# Ruling out fractional charges with products of consecutive integers: 10 electrons in 8 orbitals of the molecule CH₃FO (SMILES COF)

The molecule CH₃FO (SMILES COF). Its heavy atoms lie in the xy plane. Bond lengths in Å: C–O 1.39; C–H4, C–H6 1.09. We keep 10 electrons in 8 atom-centred combinations of RHF/cc-pVDZ orbitals, and freeze the other 16. They are 1 = sp(C→H4), 2 = s(H4), 3 = sp(C→H6), 4 = s(H6), 5 = p(F), 6 = sp(C→O), 7 = sp(O→C), 8 = pz(O). Only h_pp and the Coulomb integrals (pp|qq) are kept, with the mean field of the other repulsion integrals included in h.

H = Σ h_pq E_pq + ½ Σ (pq|rs) (E_pq E_rs − δ_qr E_ps), where E_pq = a†_p↑ a_q↑ + a†_p↓ a_q↓. It is defined by these rounded integrals, in units of 5 millihartree, with h_pq = h_qp and (pq|rs) = (qp|rs) = (rs|pq). Any others are zero.
h11 = −833, h22 = −608, h33 = −833, h44 = −608, h55 = −745, h66 = −885, h77 = −1052, h88 = −916
(11|11) = 161, (11|22) = 100, (11|33) = 130, (11|44) = 75, (11|55) = 45, (11|66) = 127, (11|77) = 79, (11|88) = 66, (22|22) = 160, (22|33) = 75, (22|44) = 52, (22|55) = 40, (22|66) = 75, (22|77) = 54, (22|88) = 49, (33|33) = 161, (33|44) = 100, (33|55) = 45, (33|66) = 127, (33|77) = 79, (33|88) = 66, (44|44) = 160, (44|55) = 40, (44|66) = 75, (44|77) = 54, (44|88) = 49, (55|55) = 183, (55|66) = 51, (55|77) = 68, (55|88) = 68, (66|66) = 150, (66|77) = 108, (66|88) = 84, (77|77) = 217, (77|88) = 162, (88|88) = 164

Proved bounds with decimals are rounded down, and the gaps between bounds come from the printed numbers. Means, estimates and other approximate numbers below are rounded one at a time, so a list of them can miss its exact total in the last digit, and one that shows as zero may just be small. The bounds and gains that are used to compare choices come from unrounded coefficients, so a proof with rounded ones can differ from them. Choices that are combined are tuned again together, so their gains do not simply add.

With no hopping, H depends only on the occupations n_p, which are 0, 1 or 2 and add up to 10:
H = Σ h_pp n_p + ½ Σ (pp|pp) n_p (n_p − 1) + Σ_{p<q} (pp|qq) n_p n_q.
Its lowest value E belongs to the best way of assigning whole electrons to the atoms' orbitals. Finding that is hard in general, and a lower bound that is to stay tight as a real molecule's bonds are pulled apart has to solve a problem of this type. The aim is to prove which assignment is best without listing them all.

## Letting the occupations be any real numbers

Eliminate n8 with the total, and complete the square in each of the others. The weights are all positive, and the constant that is left gives E ≥ −4724.59. All the squares vanish when every orbital has the same potential, as in electronegativity equalization, which happens at
n ≈ (1.21, 0.74, 1.21, 0.74, 2.14, 0.52, 2.07, 1.37).

## A good assignment

Rounding these so as to keep their total gives the occupations 11112121, with the energy −4705. Now try moving one electron at a time.
From 11112121, the best moves change the energy by 26 for 6 → 1, 26 for 6 → 3, 17 for 6 → 8 and 23 for 7 → 8. None of them lowers it, so E ≤ −4705.

## Using that they are integers

Any sum q of occupations, with signs, is an integer, so (q − k)(q − k − 1) ≥ 0 for every integer k. Products of any two of the n_p and 2 − n_p are nonnegative too. We may subtract positive multiples of these from H, so long as its quadratic part stays positive, and complete the squares again. A product can help only if it is negative where the bound is now reached. And if the proof is to be exact, the product must be zero for the best assignment.

So in each round we use the unrounded occupations to evaluate (q − k)(q − k − 1) for every short sum q, with the k that makes it lowest, and every product of two of the n_p and 2 − n_p. Each table below has up to ten of the negative ones, picked to favour those that are short, strongly negative, and zero for our assignment. Rounding their tuned multiples can make the quadratic part negative, so we try five choices of safety margin and number of decimals, and keep the first whose bound rounds up to the highest integer.

## Round 1

With sums of up to four occupations, there are 968 products to choose from.

| product | its value there | gain, if it alone is added (computed) |
| --- | --- | --- |
| (n1 − 1)(n1 − 2) | −0.16 | 0.7 |
| (n3 − 1)(n3 − 2) | −0.16 | 0.7 |
| (n8 − 1)(n8 − 2) | −0.23 | 2.9 |
| n2 (n2 − 1) | −0.19 | 3.5 |
| n4 (n4 − 1) | −0.19 | 3.5 |
| n6 (n6 − 1) | −0.25 | 3.5 |
| (n1 + n8 − 2)(n1 + n8 − 3) | −0.24 | 1.7 |
| (n2 + n4 − 1)(n2 + n4 − 2) | −0.25 | 7.1 |
| (n5 + n8 − 3)(n5 + n8 − 4) | −0.25 | 5.0 |
| (n7 + n8 − 3)(n7 + n8 − 4) | −0.25 | 10.5 |

Each of these is zero for 11112121.

Tuning all the multiples together, and leaving out those that add little, subtract
23 n2 (n2 − 1) + 23 n4 (n4 − 1) + 7 n6 (n6 − 1) + 11(n5 + n8 − 3)(n5 + n8 − 4) + 32(n7 + n8 − 3)(n7 + n8 − 4)
Completing the squares exactly then gives E ≥ −4707.09.

## Round 2

With the best multiples, the squares now vanish at n ≈ (0.94, 1.00, 0.94, 1.00, 2.12, 1.00, 2.12, 0.88).

| product | its value there | gain, if it alone is added (computed) |
| --- | --- | --- |
| (n5 − 2)(n5 − 3) | −0.11 | 2.1 |
| (n7 − 2)(n7 − 3) | −0.11 | 0.7 |
| n5 (2 − n7) | −0.26 | 1.0 |
| n8 (n8 − 1) | −0.11 | 0.4 |
| (n1 + n8 − 1)(n1 + n8 − 2) | −0.15 | 0.4 |
| (n3 + n8 − 1)(n3 + n8 − 2) | −0.15 | 0.4 |
| (n5 + n7 − 4)(n5 + n7 − 5) | −0.19 | 1.5 |
| (n5 − n8 − 1)(n5 − n8 − 2) | −0.19 | 0.7 |
| (n7 − n8 − 1)(n7 − n8 − 2) | −0.19 | 0.4 |
| (n5 + n7 − n8 − 3)(n5 + n7 − n8 − 4) | −0.23 | 0.5 |

Each of these is zero for 11112121.

Tuning all the multiples together, and leaving out those that add little, subtract in all
18 n2 (n2 − 1) + 18 n4 (n4 − 1) + 3 n6 (n6 − 1) + 6(n5 + n8 − 3)(n5 + n8 − 4) + 46(n7 + n8 − 3)(n7 + n8 − 4) + 31(n5 − 2)(n5 − 3)
Completing the squares exactly then gives E ≥ −4705.08.

## Result

Every assignment has an integer energy, so the bound can be rounded up. That proves that E = −4705 exactly for this Hamiltonian, and that no assignment is better than 11112121. Letting the occupations be any real numbers made the first bound too low by about 98 millihartree.

# The same method for 10 electrons in 8 orbitals of the molecule CH₃FO (SMILES COF) with its C–O bond stretched to 1.85 Å

The molecule CH₃FO (SMILES COF), with its C–O bond stretched from 1.39 to 1.85 Å. Its heavy atoms lie in the xy plane. Bond lengths in Å: C–H4, C–H6 1.09. We keep 10 electrons in 8 atom-centred combinations of RHF/cc-pVDZ orbitals, and freeze the other 16. They are 1 = sp(C→H4), 2 = s(H4), 3 = sp(C→H6), 4 = s(H6), 5 = p(F), 6 = sp(C→O), 7 = sp(O→C), 8 = pz(O). Only h_pp and the Coulomb integrals (pp|qq) are kept, with the mean field of the other repulsion integrals included in h.

H = Σ h_pq E_pq + ½ Σ (pq|rs) (E_pq E_rs − δ_qr E_ps), where E_pq = a†_p↑ a_q↑ + a†_p↓ a_q↓. It is defined by these rounded integrals, in units of 5 millihartree, with h_pq = h_qp and (pq|rs) = (qp|rs) = (rs|pq). Any others are zero.
h11 = −767, h22 = −571, h33 = −767, h44 = −571, h55 = −714, h66 = −788, h77 = −911, h88 = −843
(11|11) = 161, (11|22) = 100, (11|33) = 128, (11|44) = 75, (11|55) = 39, (11|66) = 122, (11|77) = 61, (11|88) = 53, (22|22) = 161, (22|33) = 75, (22|44) = 52, (22|55) = 35, (22|66) = 73, (22|77) = 45, (22|88) = 41, (33|33) = 161, (33|44) = 100, (33|55) = 39, (33|66) = 122, (33|77) = 61, (33|88) = 53, (44|44) = 161, (44|55) = 35, (44|66) = 73, (44|77) = 45, (44|88) = 41, (55|55) = 183, (55|66) = 44, (55|77) = 68, (55|88) = 68, (66|66) = 134, (66|77) = 78, (66|88) = 65, (77|77) = 181, (77|88) = 149, (88|88) = 161

With no hopping, H depends only on the occupations n_p, which are 0, 1 or 2 and add up to 10:
H = Σ h_pp n_p + ½ Σ (pp|pp) n_p (n_p − 1) + Σ_{p<q} (pp|qq) n_p n_q.
Its lowest value E belongs to the best way of assigning whole electrons to the atoms' orbitals.

## Letting the occupations be any real numbers

Eliminate n8 with the total, and complete the square in each of the others. The weights are all positive, and the constant that is left gives E ≥ −4370.61. All the squares vanish when every orbital has the same potential, as in electronegativity equalization, which happens at
n ≈ (1.00, 0.73, 1.00, 0.73, 2.05, 1.10, 1.88, 1.52).

## A good assignment

Rounding these so as to keep their total gives the occupations 11112121, with the energy −4350. Now try moving one electron at a time.
From 11112121, the best moves change the energy by 12 for 1 → 6, 12 for 3 → 6, 29 for 6 → 8 and 11 for 7 → 8. None of them lowers it, so E ≤ −4350.

## Round 1

With sums of up to four occupations, there are 968 products to choose from.

| product | its value there | gain, if it alone is added (computed) |
| --- | --- | --- |
| (n8 − 1)(n8 − 2) | −0.25 | 4.4 |
| n2 (n2 − 1) | −0.20 | 3.7 |
| n4 (n4 − 1) | −0.20 | 3.7 |
| (n1 + n8 − 2)(n1 + n8 − 3) | −0.25 | 2.2 |
| (n2 + n4 − 1)(n2 + n4 − 2) | −0.25 | 6.7 |
| (n2 + n7 − 2)(n2 + n7 − 3) | −0.24 | 2.1 |
| (n3 + n8 − 2)(n3 + n8 − 3) | −0.25 | 2.2 |
| (n4 + n7 − 2)(n4 + n7 − 3) | −0.24 | 2.1 |
| (n5 + n8 − 3)(n5 + n8 − 4) | −0.25 | 3.5 |
| (n7 + n8 − 3)(n7 + n8 − 4) | −0.24 | 9.1 |

Each of these is zero for 11112121.

Tuning all the multiples together, and leaving out those that add little, subtract
24 n2 (n2 − 1) + 24 n4 (n4 − 1) + 14(n5 + n8 − 3)(n5 + n8 − 4) + 36(n7 + n8 − 3)(n7 + n8 − 4)
Completing the squares exactly then gives E ≥ −4352.92.

## Round 2

With the best multiples, the squares now vanish at n ≈ (0.80, 1.00, 0.80, 1.00, 2.05, 1.35, 2.05, 0.95).

| product | its value there | gain, if it alone is added (computed) |
| --- | --- | --- |
| (n6 − 1)(n6 − 2) | −0.23 | 1.7 |
| n1 (n1 − 1) | −0.16 | 0.9 |
| n3 (n3 − 1) | −0.16 | 0.9 |
| (n1 + n3 − 1)(n1 + n3 − 2) | −0.24 | 2.1 |
| (n1 − n6 + 1)(n1 − n6) | −0.25 | 1.0 |
| (n2 + n6 − 2)(n2 + n6 − 3) | −0.23 | 1.2 |
| (n3 − n6 + 1)(n3 − n6) | −0.25 | 1.0 |
| (n4 + n6 − 2)(n4 + n6 − 3) | −0.23 | 1.2 |
| (n5 + n6 − 3)(n5 + n6 − 4) | −0.24 | 1.8 |
| (n6 + n7 − 3)(n6 + n7 − 4) | −0.24 | 0.7 |

Each of these is zero for 11112121.

Tuning all the multiples together, and leaving out those that add little, subtract in all
30 n2 (n2 − 1) + 30 n4 (n4 − 1) + 11(n5 + n8 − 3)(n5 + n8 − 4) + 41(n7 + n8 − 3)(n7 + n8 − 4) + 9 n1 (n1 − 1) + 9 n3 (n3 − 1) + 3(n5 + n6 − 3)(n5 + n6 − 4)
Completing the squares exactly then gives E ≥ −4350.39.

## Result

Every assignment has an integer energy, so the bound can be rounded up. That proves that E = −4350 exactly for this Hamiltonian, and that no assignment is better than 11112121. Letting the occupations be any real numbers made the first bound too low by about 103 millihartree.

# The same method for 10 electrons in 8 orbitals of the molecule CH₃FO (SMILES COF) with its C–O bond stretched to 3.10 Å

The molecule CH₃FO (SMILES COF), with its C–O bond stretched from 1.39 to 3.10 Å. Its heavy atoms lie in the xy plane. Bond lengths in Å: C–H4, C–H6 1.09. We keep 10 electrons in 8 atom-centred combinations of RHF/cc-pVDZ orbitals, and freeze the other 16. They are 1 = sp(C→H4), 2 = s(H4), 3 = sp(C→H6), 4 = s(H6), 5 = p(F), 6 = p(C→O), 7 = p(O→C), 8 = pz(O). Only h_pp and the Coulomb integrals (pp|qq) are kept, with the mean field of the other repulsion integrals included in h.

H = Σ h_pq E_pq + ½ Σ (pq|rs) (E_pq E_rs − δ_qr E_ps), where E_pq = a†_p↑ a_q↑ + a†_p↓ a_q↓. It is defined by these rounded integrals, in units of 5 millihartree, with h_pq = h_qp and (pq|rs) = (qp|rs) = (rs|pq). Any others are zero.
h11 = −672, h22 = −508, h33 = −672, h44 = −508, h55 = −652, h66 = −646, h77 = −750, h88 = −749
(11|11) = 162, (11|22) = 100, (11|33) = 127, (11|44) = 74, (11|55) = 28, (11|66) = 118, (11|77) = 36, (11|88) = 33, (22|22) = 162, (22|33) = 74, (22|44) = 53, (22|55) = 25, (22|66) = 73, (22|77) = 30, (22|88) = 28, (33|33) = 162, (33|44) = 100, (33|55) = 28, (33|66) = 118, (33|77) = 36, (33|88) = 33, (44|44) = 162, (44|55) = 25, (44|66) = 73, (44|77) = 30, (44|88) = 28, (55|55) = 182, (55|66) = 30, (55|77) = 67, (55|88) = 68, (66|66) = 121, (66|77) = 41, (66|88) = 38, (77|77) = 152, (77|88) = 140, (88|88) = 160

With no hopping, H depends only on the occupations n_p, which are 0, 1 or 2 and add up to 10:
H = Σ h_pp n_p + ½ Σ (pp|pp) n_p (n_p − 1) + Σ_{p<q} (pp|qq) n_p n_q.
Its lowest value E belongs to the best way of assigning whole electrons to the atoms' orbitals.

## Letting the occupations be any real numbers

Eliminate n8 with the total, and complete the square in each of the others. The weights are all positive, and the constant that is left gives E ≥ −3881.04. All the squares vanish when every orbital has the same potential, as in electronegativity equalization, which happens at
n ≈ (0.97, 0.70, 0.97, 0.70, 1.95, 1.24, 1.73, 1.71).

## A good assignment

Rounding these so as to keep their total gives the occupations 10112122, with the energy −3824. Now try moving one electron at a time.
From 10112122, the best moves change the energy by 0 for 4 → 2, −31 for 7 → 2, 2 for 7 → 6 and −29 for 8 → 2. Take 7 → 2.
From 11112112, the best moves change the energy by 11 for 1 → 6, 31 for 2 → 7, 11 for 3 → 6 and 2 for 8 → 7. None of them lowers it, so E ≤ −3855.

## Round 1

With sums of up to four occupations, there are 968 products to choose from.

| product | its value there | gain, if it alone is added (computed) |
| --- | --- | --- |
| (n6 − 1)(n6 − 2) | −0.18 | 0.7 |
| (n7 − 1)(n7 − 2) | −0.19 | 1.0 |
| (n8 − 1)(n8 − 2) | −0.20 | 1.3 |
| n2 (n2 − 1) | −0.21 | 4.6 |
| n4 (n4 − 1) | −0.21 | 4.6 |
| (n2 + n7 − 2)(n2 + n7 − 3) | −0.25 | 2.2 |
| (n2 + n8 − 2)(n2 + n8 − 3) | −0.24 | 2.1 |
| (n4 + n7 − 2)(n4 + n7 − 3) | −0.25 | 2.2 |
| (n4 + n8 − 2)(n4 + n8 − 3) | −0.24 | 2.1 |
| (n7 + n8 − 3)(n7 + n8 − 4) | −0.25 | 12.6 |

Each of these is zero for 11112112.

Tuning all the multiples together, and leaving out those that add little, subtract
8(n6 − 1)(n6 − 2) + 10(n8 − 1)(n8 − 2) + 33 n2 (n2 − 1) + 29 n4 (n4 − 1) + 4(n2 + n7 − 2)(n2 + n7 − 3) + 52(n7 + n8 − 3)(n7 + n8 − 4)
Completing the squares exactly then gives E ≥ −3856.45.

## Round 2

With the best multiples the quadratic part becomes flat in some directions, so the bound is now reached on a whole line or plane, and what matters is a product's mean over a distribution there. The distribution that the products so far can't rule out has means and variances of about
(0.92, 0.99, 0.92, 1.00, 2.08, 1.07, 1.07, 1.95) and (0.01, 0.01, 0.01, 0.00, 0.00, 0.06, 0.04, 0.04).

| product | its mean there | gain, if it alone is added (computed) |
| --- | --- | --- |
| (n5 − 2)(n5 − 3) | −0.07 | 0.3 |
| n1 (n1 − 1) | −0.07 | 0.1 |
| n3 (n3 − 1) | −0.07 | 0.1 |
| (n1 + n3 − 1)(n1 + n3 − 2) | −0.10 | 0.3 |
| (n1 − n5 + 2)(n1 − n5 + 1) | −0.11 | 0.2 |
| (n3 − n5 + 2)(n3 − n5 + 1) | −0.11 | 0.2 |
| (n3 − n7 + 1)(n3 − n7) | −0.11 | 0.1 |
| (n5 + n7 − 3)(n5 + n7 − 4) | −0.10 | 0.5 |
| (n1 + n3 − n7)(n1 + n3 − n7 − 1) | −0.13 | 0.1 |
| (n3 − n5 − n7 + 3)(n3 − n5 − n7 + 2) | −0.15 | 0.3 |

Each of these is zero for 11112112.

Tuning all the multiples together, and leaving out those that add little, subtract in all
3(n6 − 1)(n6 − 2) + 6(n8 − 1)(n8 − 2) + 33 n2 (n2 − 1) + 33 n4 (n4 − 1) + 54(n7 + n8 − 3)(n7 + n8 − 4) + 8(n5 − 2)(n5 − 3) + 9 n1 (n1 − 1) + 9 n3 (n3 − 1) + 8(n5 + n7 − 3)(n5 + n7 − 4)
Completing the squares exactly then gives E ≥ −3855.10.

## Result

Every assignment has an integer energy, so the bound can be rounded up. That proves that E = −3855 exactly for this Hamiltonian, and that no assignment is better than 11112112. Letting the occupations be any real numbers made the first bound too low by about 130 millihartree.

# The same method for H₇²⁺ on a cubic lattice with spacing 0.80 Å

H₇²⁺, on the sites (0,1,1), (0,1,2), (0,2,0), (0,2,1), (1,0,1), (1,1,1), (1,2,1) of a cubic lattice with spacing 0.80 Å. We keep all 5 electrons, in 7 atom-centred combinations of ROHF/6-31G orbitals of the doublet. They are 1 = s(H1), 2 = s(H2), 3 = s(H3), 4 = s(H4), 5 = s(H5), 6 = s(H6), 7 = s(H7). Only h_pp and the Coulomb integrals (pp|qq) are kept, with the mean field of the other repulsion integrals included in h.

H = Σ h_pq E_pq + ½ Σ (pq|rs) (E_pq E_rs − δ_qr E_ps), where E_pq = a†_p↑ a_q↑ + a†_p↓ a_q↓. It is defined by these rounded integrals, in units of 10 millihartree, with h_pq = h_qp and (pq|rs) = (qp|rs) = (rs|pq). Any others are zero.
h11 = −316, h22 = −263, h33 = −253, h44 = −299, h55 = −241, h66 = −308, h77 = −275
(11|11) = 98, (11|22) = 50, (11|33) = 41, (11|44) = 52, (11|55) = 41, (11|66) = 53, (11|77) = 38, (22|22) = 85, (22|33) = 26, (22|44) = 41, (22|55) = 33, (22|66) = 40, (22|77) = 33, (33|33) = 84, (33|44) = 50, (33|55) = 24, (33|66) = 34, (33|77) = 39, (44|44) = 99, (44|55) = 26, (44|66) = 40, (44|77) = 51, (55|55) = 84, (55|66) = 51, (55|77) = 29, (66|66) = 100, (66|77) = 53, (77|77) = 92

With no hopping, H depends only on the occupations n_p, which are 0, 1 or 2 and add up to 5:
H = Σ h_pp n_p + ½ Σ (pp|pp) n_p (n_p − 1) + Σ_{p<q} (pp|qq) n_p n_q.
Its lowest value E belongs to the best way of assigning whole electrons to the atoms' orbitals.

## Letting the occupations be any real numbers

Eliminate n7 with the total, and complete the square in each of the others. The weights are all positive, and the constant that is left gives E ≥ −1034.69. All the squares vanish when every orbital has the same potential, as in electronegativity equalization, which happens at
n ≈ (0.94, 0.64, 0.60, 0.83, 0.50, 0.90, 0.58).

## A good assignment

Rounding these so as to keep their total gives the occupations 1111010, with the energy −1012. Now try moving one electron at a time.
From 1111010, the best moves change the energy by 7 for 2 → 5, 12 for 2 → 7, 2 for 3 → 7 and 4 for 4 → 7. None of them lowers it, so E ≤ −1012.

## Round 1

With sums of up to four occupations, there are 560 products to choose from.

| product | its value there | gain, if it alone is added (computed) |
| --- | --- | --- |
| n2 (n2 − 1) | −0.23 | 3.7 |
| n3 (n3 − 1) | −0.24 | 4.6 |
| n4 (n4 − 1) | −0.14 | 0.8 |
| n5 (n5 − 1) | −0.25 | 7.5 |
| n7 (n7 − 1) | −0.24 | 4.6 |
| (n1 + n7 − 1)(n1 + n7 − 2) | −0.25 | 2.7 |
| (n2 + n4 − 1)(n2 + n4 − 2) | −0.25 | 3.7 |
| (n2 + n6 − 1)(n2 + n6 − 2) | −0.25 | 3.0 |
| (n3 + n6 − 1)(n3 + n6 − 2) | −0.25 | 3.4 |
| (n6 + n7 − 1)(n6 + n7 − 2) | −0.25 | 4.7 |

Each of these is zero for 1111010.

Tuning all the multiples together, and leaving out those that add little, subtract
16 n2 (n2 − 1) + 20 n3 (n3 − 1) + 11 n4 (n4 − 1) + 24 n5 (n5 − 1) + 19 n7 (n7 − 1) + 6(n6 + n7 − 1)(n6 + n7 − 2)
Completing the squares exactly then gives E ≥ −1013.77.

## Round 2

With the best multiples the quadratic part becomes flat in some directions, so the bound is now reached on a whole line or plane, and what matters is a product's mean over a distribution there. The distribution that the products so far can't rule out has means and variances of about
(0.78, 0.99, 1.00, 0.96, 0.14, 1.07, 0.07) and (0.00, 0.01, 0.00, 0.04, 0.12, 0.01, 0.06).

| product | its mean there | gain, if it alone is added (computed) |
| --- | --- | --- |
| n1 (n1 − 1) | −0.17 | 1.2 |
| (n1 + n2 − 1)(n1 + n2 − 2) | −0.15 | 0.9 |
| (n1 + n3 − 1)(n1 + n3 − 2) | −0.16 | 0.8 |
| (n1 + n4 − 1)(n1 + n4 − 2) | −0.17 | 0.9 |
| (n1 − n2 + 1)(n1 − n2) | −0.16 | 0.3 |
| (n1 − n3 + 1)(n1 − n3) | −0.17 | 0.2 |
| (n1 − n6 + 1)(n1 − n6) | −0.20 | 0.5 |
| (n1 − n7)(n1 − n7 − 1) | −0.16 | 0.6 |
| (n5 + n7)(n5 + n7 − 1) | −0.15 | 0.2 |
| (n5 + n6 + n7 − 1)(n5 + n6 + n7 − 2) | −0.20 | 0.4 |

Each of these is zero for 1111010.

Tuning all the multiples together, and leaving out those that add little, subtract in all
12.5 n2 (n2 − 1) + 20.1 n3 (n3 − 1) + 7 n4 (n4 − 1) + 23.8 n5 (n5 − 1) + 18.4 n7 (n7 − 1) + 6.5(n6 + n7 − 1)(n6 + n7 − 2) + 5.4(n1 + n2 − 1)(n1 + n2 − 2) + 5.4(n1 + n4 − 1)(n1 + n4 − 2) + 1.9(n5 + n6 + n7 − 1)(n5 + n6 + n7 − 2)
Completing the squares exactly then gives E ≥ −1012.16.

## Result

Every assignment has an integer energy, so the bound can be rounded up. That proves that E = −1012 exactly for this Hamiltonian, and that no assignment is better than 1111010. Letting the occupations be any real numbers made the first bound too low by about 227 millihartree.

# The same method for H₇²⁺ on a cubic lattice with spacing 1.00 Å

H₇²⁺, on the sites (0,1,1), (0,1,2), (0,2,0), (0,2,1), (1,0,1), (1,1,1), (1,2,1) of a cubic lattice with spacing 1.00 Å. We keep all 5 electrons, in 7 atom-centred combinations of ROHF/6-31G orbitals of the doublet. They are 1 = s(H1), 2 = s(H2), 3 = s(H3), 4 = s(H4), 5 = s(H5), 6 = s(H6), 7 = s(H7). Only h_pp and the Coulomb integrals (pp|qq) are kept, with the mean field of the other repulsion integrals included in h.

H = Σ h_pq E_pq + ½ Σ (pq|rs) (E_pq E_rs − δ_qr E_ps), where E_pq = a†_p↑ a_q↑ + a†_p↓ a_q↓. It is defined by these rounded integrals, in units of 10 millihartree, with h_pq = h_qp and (pq|rs) = (qp|rs) = (rs|pq). Any others are zero.
h11 = −280, h22 = −234, h33 = −226, h44 = −266, h55 = −216, h66 = −273, h77 = −249
(11|11) = 90, (11|22) = 43, (11|33) = 34, (11|44) = 45, (11|55) = 34, (11|66) = 44, (11|77) = 32, (22|22) = 79, (22|33) = 22, (22|44) = 34, (22|55) = 28, (22|66) = 34, (22|77) = 28, (33|33) = 79, (33|44) = 43, (33|55) = 20, (33|66) = 28, (33|77) = 33, (44|44) = 90, (44|55) = 22, (44|66) = 33, (44|77) = 44, (55|55) = 79, (55|66) = 45, (55|77) = 24, (66|66) = 89, (66|77) = 45, (77|77) = 85

With no hopping, H depends only on the occupations n_p, which are 0, 1 or 2 and add up to 5:
H = Σ h_pp n_p + ½ Σ (pp|pp) n_p (n_p − 1) + Σ_{p<q} (pp|qq) n_p n_q.
Its lowest value E belongs to the best way of assigning whole electrons to the atoms' orbitals.

## Letting the occupations be any real numbers

Eliminate n7 with the total, and complete the square in each of the others. The weights are all positive, and the constant that is left gives E ≥ −944.26. All the squares vanish when every orbital has the same potential, as in electronegativity equalization, which happens at
n ≈ (0.92, 0.62, 0.61, 0.79, 0.51, 0.88, 0.66).

## A good assignment

Rounding these so as to keep their total gives the occupations 1101011, with the energy −920. Now try moving one electron at a time.
From 1101011, the best moves change the energy by 7 for 2 → 3, 4 for 2 → 5, 1 for 4 → 3 and 1 for 7 → 3. None of them lowers it, so E ≤ −920.

## Round 1

With sums of up to four occupations, there are 560 products to choose from.

| product | its value there | gain, if it alone is added (computed) |
| --- | --- | --- |
| n2 (n2 − 1) | −0.23 | 4.0 |
| n3 (n3 − 1) | −0.24 | 4.4 |
| n4 (n4 − 1) | −0.17 | 1.1 |
| n5 (n5 − 1) | −0.25 | 7.1 |
| n7 (n7 − 1) | −0.22 | 3.0 |
| (n1 + n3 − 1)(n1 + n3 − 2) | −0.25 | 3.4 |
| (n2 + n6 − 1)(n2 + n6 − 2) | −0.25 | 3.5 |
| (n3 + n6 − 1)(n3 + n6 − 2) | −0.25 | 3.3 |
| (n4 + n7 − 1)(n4 + n7 − 2) | −0.25 | 3.9 |
| (n6 + n7 − 1)(n6 + n7 − 2) | −0.25 | 4.0 |

Each of these is zero for 1101011.

Tuning all the multiples together, and leaving out those that add little, subtract
21.1 n2 (n2 − 1) + 23 n3 (n3 − 1) + 14.9 n4 (n4 − 1) + 21 n5 (n5 − 1) + 17.1 n7 (n7 − 1) + 7.5(n6 + n7 − 1)(n6 + n7 − 2)
Completing the squares exactly then gives E ≥ −921.68.

## Round 2

With the best multiples the quadratic part becomes flat in some directions, so the bound is now reached on a whole line or plane, and what matters is a product's mean over a distribution there. The distribution that the products so far can't rule out has means and variances of about
(0.80, 0.93, 0.58, 0.82, 0.12, 0.95, 0.80) and (0.00, 0.07, 0.24, 0.15, 0.11, 0.01, 0.16).

| product | its mean there | gain, if it alone is added (computed) |
| --- | --- | --- |
| n1 (n1 − 1) | −0.16 | 0.8 |
| (n1 + n2 − 1)(n1 + n2 − 2) | −0.15 | 0.7 |
| (n1 + n6 − 1)(n1 + n6 − 2) | −0.18 | 0.7 |
| (n2 + n4 − 1)(n2 + n4 − 2) | −0.13 | 0.1 |
| (n2 − n3)(n2 − n3 − 1) | −0.17 | 0.2 |
| (n4 − n5)(n4 − n5 − 1) | −0.21 | 0.4 |
| (n1 + n2 + n4 − 2)(n1 + n2 + n4 − 3) | −0.20 | 0.3 |
| (n1 + n4 − n5 − 1)(n1 + n4 − n5 − 2) | −0.24 | 0.6 |
| (n3 + n5 + n7 − 1)(n3 + n5 + n7 − 2) | −0.23 | 0.3 |
| (n4 + n6 − n5 − 1)(n4 + n6 − n5 − 2) | −0.23 | 0.2 |

Each of these is zero for 1101011.

Tuning all the multiples together, and leaving out those that add little, subtract in all
18 n2 (n2 − 1) + 23 n3 (n3 − 1) + 12 n4 (n4 − 1) + 16 n5 (n5 − 1) + 18 n7 (n7 − 1) + 6(n6 + n7 − 1)(n6 + n7 − 2) + 8(n1 + n2 − 1)(n1 + n2 − 2) + 3(n1 + n6 − 1)(n1 + n6 − 2) + 4(n4 − n5)(n4 − n5 − 1)
Completing the squares exactly then gives E ≥ −920.49.

## Result

Every assignment has an integer energy, so the bound can be rounded up. That proves that E = −920 exactly for this Hamiltonian, and that no assignment is better than 1101011. Letting the occupations be any real numbers made the first bound too low by about 243 millihartree.

# The same method for H₇²⁺ on a cubic lattice with spacing 1.80 Å

H₇²⁺, on the sites (0,1,1), (0,1,2), (0,2,0), (0,2,1), (1,0,1), (1,1,1), (1,2,1) of a cubic lattice with spacing 1.80 Å. We keep all 5 electrons, in 7 atom-centred combinations of ROHF/6-31G orbitals of the doublet. They are 1 = s(H1), 2 = s(H2), 3 = s(H3), 4 = s(H4), 5 = s(H5), 6 = s(H6), 7 = s(H7). Only h_pp and the Coulomb integrals (pp|qq) are kept, with the mean field of the other repulsion integrals included in h.

H = Σ h_pq E_pq + ½ Σ (pq|rs) (E_pq E_rs − δ_qr E_ps), where E_pq = a†_p↑ a_q↑ + a†_p↓ a_q↓. It is defined by these rounded integrals, in units of 10 millihartree, with h_pq = h_qp and (pq|rs) = (qp|rs) = (rs|pq). Any others are zero.
h11 = −196, h22 = −165, h33 = −161, h44 = −189, h55 = −155, h66 = −192, h77 = −179
(11|11) = 71, (11|22) = 29, (11|33) = 21, (11|44) = 28, (11|55) = 21, (11|66) = 28, (11|77) = 20, (22|22) = 67, (22|33) = 13, (22|44) = 21, (22|55) = 17, (22|66) = 20, (22|77) = 17, (33|33) = 68, (33|44) = 29, (33|55) = 12, (33|66) = 17, (33|77) = 21, (44|44) = 69, (44|55) = 13, (44|66) = 20, (44|77) = 29, (55|55) = 68, (55|66) = 29, (55|77) = 15, (66|66) = 68, (66|77) = 29, (77|77) = 70

With no hopping, H depends only on the occupations n_p, which are 0, 1 or 2 and add up to 5:
H = Σ h_pp n_p + ½ Σ (pp|pp) n_p (n_p − 1) + Σ_{p<q} (pp|qq) n_p n_q.
Its lowest value E belongs to the best way of assigning whole electrons to the atoms' orbitals.

## Letting the occupations be any real numbers

Eliminate n7 with the total, and complete the square in each of the others. The weights are all positive, and the constant that is left gives E ≥ −705.28. All the squares vanish when every orbital has the same potential, as in electronegativity equalization, which happens at
n ≈ (0.84, 0.63, 0.60, 0.81, 0.58, 0.86, 0.69).

## A good assignment

Rounding these so as to keep their total gives the occupations 1101011, with the energy −680. Now try moving one electron at a time.
From 1101011, the best moves change the energy by 5 for 2 → 3, 1 for 2 → 5, 2 for 4 → 3 and 3 for 7 → 3. None of them lowers it, so E ≤ −680.

## Round 1

With sums of up to four occupations, there are 560 products to choose from.

| product | its value there | gain, if it alone is added (computed) |
| --- | --- | --- |
| n1 (n1 − 1) | −0.14 | 0.6 |
| n2 (n2 − 1) | −0.23 | 3.9 |
| n3 (n3 − 1) | −0.24 | 4.5 |
| n4 (n4 − 1) | −0.15 | 0.8 |
| n5 (n5 − 1) | −0.24 | 5.3 |
| n7 (n7 − 1) | −0.21 | 2.5 |
| (n1 + n2 − 1)(n1 + n2 − 2) | −0.25 | 4.0 |
| (n1 + n7 − 1)(n1 + n7 − 2) | −0.25 | 2.9 |
| (n2 + n6 − 1)(n2 + n6 − 2) | −0.25 | 3.2 |
| (n4 + n7 − 1)(n4 + n7 − 2) | −0.25 | 4.3 |

Each of these is zero for 1101011.

Tuning all the multiples together, and leaving out those that add little, subtract
8 n1 (n1 − 1) + 20 n2 (n2 − 1) + 25 n3 (n3 − 1) + 9 n4 (n4 − 1) + 21 n5 (n5 − 1) + 16 n7 (n7 − 1) + 6(n1 + n2 − 1)(n1 + n2 − 2)
Completing the squares exactly then gives E ≥ −682.58.

## Round 2

With the best multiples the quadratic part becomes flat in some directions, so the bound is now reached on a whole line or plane, and what matters is a product's mean over a distribution there. The distribution that the products so far can't rule out has means and variances of about
(1.00, 0.64, 0.17, 0.91, 0.64, 0.67, 0.97) and (0.00, 0.23, 0.14, 0.08, 0.23, 0.01, 0.03).

| product | its mean there | gain, if it alone is added (computed) |
| --- | --- | --- |
| n6 (n6 − 1) | −0.22 | 1.6 |
| (n1 + n6 − 1)(n1 + n6 − 2) | −0.22 | 1.5 |
| (n1 − n6)(n1 − n6 − 1) | −0.22 | 0.6 |
| (n2 + n4 − 1)(n2 + n4 − 2) | −0.21 | 0.2 |
| (n2 + n5 − 1)(n2 + n5 − 2) | −0.20 | 0.2 |
| (n2 − n3)(n2 − n3 − 1) | −0.24 | 0.1 |
| (n4 + n6 − 1)(n4 + n6 − 2) | −0.20 | 0.5 |
| (n6 + n7 − 1)(n6 + n7 − 2) | −0.22 | 1.7 |
| (n2 + n4 + n7 − 2)(n2 + n4 + n7 − 3) | −0.25 | 0.2 |
| (n3 + n5 + n6 − 1)(n3 + n5 + n6 − 2) | −0.25 | 0.2 |

Each of these is zero for 1101011.

Tuning all the multiples together, and leaving out those that add little, subtract in all
7 n1 (n1 − 1) + 19 n2 (n2 − 1) + 24 n3 (n3 − 1) + 10 n4 (n4 − 1) + 22 n5 (n5 − 1) + 14 n7 (n7 − 1) + 4(n1 + n2 − 1)(n1 + n2 − 2) + 3(n1 + n6 − 1)(n1 + n6 − 2) + 2(n2 + n4 − 1)(n2 + n4 − 2) + 7(n6 + n7 − 1)(n6 + n7 − 2)
Completing the squares exactly then gives E ≥ −680.67.

## Result

Every assignment has an integer energy, so the bound can be rounded up. That proves that E = −680 exactly for this Hamiltonian, and that no assignment is better than 1101011. Letting the occupations be any real numbers made the first bound too low by about 253 millihartree.